Bounds on ground-state correlations in the spinless t–V model on a chain with triangles, four-rings, pentagons and four sites per cell at n = 1/4

Spinless fermions move on an infinite one-dimensional lattice with sites A, B, C and D in each cell. Each cell's bonds, with the far end's cell offset in brackets, are of four types:
  α: A–B, B–D
  β: A–D
  γ: C–D, A–C(1)
  δ: B–A(1), D–B(1)
Coordination numbers are 4 for A, B and D, and 2 for C.

  H = Σ_bonds [−t T_ij + V n_i n_j],

with T_ij = c†_i c_j + h.c. and n_i = c†_i c_i. Here t = 1 and V = 2. There are n = 1/4 fermions per site, or 1 per cell, and e is the ground-state energy per site. What can be proved about ⟨n(A0) n(D0)⟩ and ⟨n(A0)⟩ and about other local means, in any ground state averaged over the translations and point symmetries of H? Sites are named by position, so B1 is site B of cell 1.

Bounds and proved ranges are rounded outwards (lower ends down, upper ends up). Percentages and ratios come from the printed numbers.

The state's expectation values (moments) have the given density, and obey four more kinds of constraint. Minimizing and maximizing a mean over all symmetric moments that do so is a semidefinite program, whose dual certifies the range.

Positivity: ⟨O†O⟩ ≥ 0 for every O on one bond, and for all linear combinations of the following. Operators are taken from windows: those of radius 0 to 2, counted in bonds, around the sites B0 A1 hold 2, 8 and 16 sites. The largest supplies c_i. That of radius 1 supplies n_i; c†_i c_j; c_i c_j; ñ_i c_j; ñ_i c_l. Here a pair i, j is a bond; l is two bonds from i; ñ_i = n_i − ½. Adjoints are included. Positivity is also imposed for all O on the sites A0 B0 D0 A1 C1. These involve 770 moments and give e ≥ −0.5485.

Energy: a ground state lies below every trial state. Uncorrelated sites, filled at random, have energy 0.21875. A Hartree–Fock state with about equal densities on equivalent sites gives e ≤ −0.4938. Matrix-product states of bond dimension 16, 40 and 100 give e ≤ −0.5083, −0.5097 and −0.5101. So the moments' energy is held below −0.5101.

Stationarity: ⟨[H, O]⟩ = 0 for every number-conserving O. A search among O of low degree gave 17 independent equations with no new moments, raising the bound to −0.5484. Examples follow.
O = c†_i c_j − h.c., with i = D1, j = C1, gives after merging equivalent terms
  2⟨n(A1)⟩ − 2⟨n(C1)⟩ − ⟨T(A1,C1)⟩ − ⟨T(B1,C1)⟩ − ⟨T(C1,B2)⟩ + ⟨T(A0,D1)⟩ + 2⟨n(A1) T(C1,D1)⟩ + 2⟨n(B1) T(C1,D1)⟩ + 2⟨n(B2) T(C1,D1)⟩ − 2⟨n(A0) T(C1,D1)⟩ = 0.
From the best trial state's unrounded means these terms are about 0.622, −0.437, −0.176, −0.166, −0.017, 0.084, 0.088, 0.035, 0.084 and −0.117, which cancel to three decimals. Without stationarity, the moments found at the lowest and highest ⟨n(A0) n(D0)⟩ make it −0.08 and 0.36.
O = c†_i c_j − h.c., with i = A2, j = B1, gives after merging equivalent terms
  2⟨n(A1)⟩ − 2⟨n(B1)⟩ + ⟨T(A1,A2)⟩ − ⟨T(B1,B2)⟩ − ⟨T(B1,D2)⟩ + ⟨T(D1,A2)⟩ + ⟨T(D0,A2)⟩ − ⟨T(B1,C3)⟩ − 2⟨n(A1) T(B1,A2)⟩ − 2⟨n(D1) T(B1,A2)⟩ + 2⟨n(B2) T(B1,A2)⟩ + 2⟨n(D2) T(B1,A2)⟩ − 2⟨n(D0) T(B1,A2)⟩ + 2⟨n(C3) T(B1,A2)⟩ = 0.
From the best trial state's unrounded means these terms are about 0.6223, −0.3183, 0.0217, −0.1396, −0.1103, 0.0483, 0.0523, −0.0168, −0.0903, −0.0718, 0.0024, 0.0292, −0.0766 and 0.0475, which cancel to four decimals. Without stationarity, the moments found at the lowest and highest ⟨n(A0) n(D0)⟩ make it −0.18 and 0.32.
O = c†_i c_j − h.c., with i = B1, j = A1, gives after merging equivalent terms
  −2⟨n(A1)⟩ + 2⟨n(B1)⟩ + ⟨T(A1,B1)⟩ − ⟨T(A1,D1)⟩ − ⟨T(A1,A2)⟩ + ⟨T(B1,C2)⟩ + ⟨T(B0,B1)⟩ − ⟨T(D0,A1)⟩ + 2⟨n(A2) T(A1,B1)⟩ − 2⟨n(C2) T(A1,B1)⟩ − 2⟨n(B0) T(A1,B1)⟩ + 2⟨n(D0) T(A1,B1)⟩ = 0.
From the best trial state's unrounded means these terms are about −0.622, 0.318, 0.364, −0.519, −0.022, 0.166, 0.140, −0.048, 0.189, −0.060, −0.082 and 0.176, which cancel to three decimals. Without stationarity, the moments found at the lowest and highest ⟨n(A0) n(D0)⟩ make it 0.05 and −0.07.

Stability: the state is a ground state of H − μN for some chemical potential μ, so ⟨O†[H − μN, O]⟩ ≥ 0. This is imposed for linear combinations of one-site operators from the window of radius 1. Since μ is unknown, they have to conserve N. For Hermitian O it is the sum rule ⟨[O, [H, O]]⟩ ≥ 0:
  O = n(A1) gives ⟨T(A1,B1)⟩ + ⟨T(A1,D1)⟩ + ⟨T(A1,C2)⟩ + ⟨T(B0,A1)⟩ ≥ 0.

The table has the proved ranges as constraints are added, and then as some are weakened again.
constraints | ⟨n(A0) n(D0)⟩ | ⟨n(A0)⟩ | seconds
single bonds and energy | 0.000 to 0.370 | 0.052 to 0.486 | <0.1
positivity and energy | 0.000 to 0.087 | 0.163 to 0.415 | 2
+ stationarity | 0.000 to 0.072 | 0.204 to 0.394 | 2
+ stability | 0.000 to 0.072 | 0.204 to 0.394 | 2
all four, with the mean-field ceiling −0.4938 | 0.000 to 0.088 | 0.191 to 0.406 | 2
no energy ceiling | 0.000 to 0.406 | 0.015 to 0.476 | 2
no energy ceiling and no stability | 0.000 to 0.407 | 0.015 to 0.477 | 2
For ⟨n(A0) n(D0)⟩, stationarity narrows the range by 17%. With no ceiling it is 5.6 times as wide. For ⟨n(A0)⟩, stationarity narrows the range by 25%. With no ceiling it is 2.4 times as wide.

With all constraints, the proved ranges are these, beside uncertified values.
mean | bonds apart | proved range | best trial state | mean field
⟨n(A0)⟩ | 0 | 0.204 to 0.394 | 0.311 | 0.391
⟨n(C0)⟩ | 0 | 0.057 to 0.406 | 0.219 | 0.093
⟨n(B0)⟩ | 0 | 0.096 to 0.360 | 0.159 | 0.124
⟨T(A0,B0)⟩ | 1 | 0.169 to 0.500 | 0.364 | 0.396
⟨T(B0,A1)⟩ | 1 | 0.042 to 0.424 | 0.164 | 0.107
⟨T(A0,D0)⟩ | 1 | 0.097 to 0.775 | 0.519 | 0.777
⟨T(A0,C1)⟩ | 1 | 0.171 to 0.520 | 0.345 | 0.250
⟨T(A0,D1)⟩ | 2 | −0.184 to 0.352 | 0.084 | −0.065
⟨T(D0,A2)⟩ | 2 | −0.285 to 0.373 | 0.052 | 0.078
⟨T(B0,C2)⟩ | 2 | −0.154 to 0.350 | 0.017 | −0.007
⟨n(A0) n(D0)⟩ | 1 | 0.000 to 0.072 | 0.012 | 0.002
⟨n(B0) n(A1)⟩ | 1 | 0.000 to 0.057 | 0.027 | 0.046
⟨n(A0) n(C1)⟩ | 1 | 0.000 to 0.041 | 0.015 | 0.021
⟨n(A0) n(B0)⟩ | 1 | 0.000 to 0.047 | 0.009 | 0.009
⟨n(B0) n(B1)⟩ | 2 | 0.000 to 0.195 | 0.025 | 0.012
⟨n(A0) n(A1)⟩ | 2 | 0.005 to 0.194 | 0.107 | 0.152

The ranges exclude the mean-field value of ⟨T(A0,D0)⟩. The energy itself is known to 5.3% of the 0.7289 gained over the uncorrelated sites: −0.5484 ≤ e ≤ −0.5101.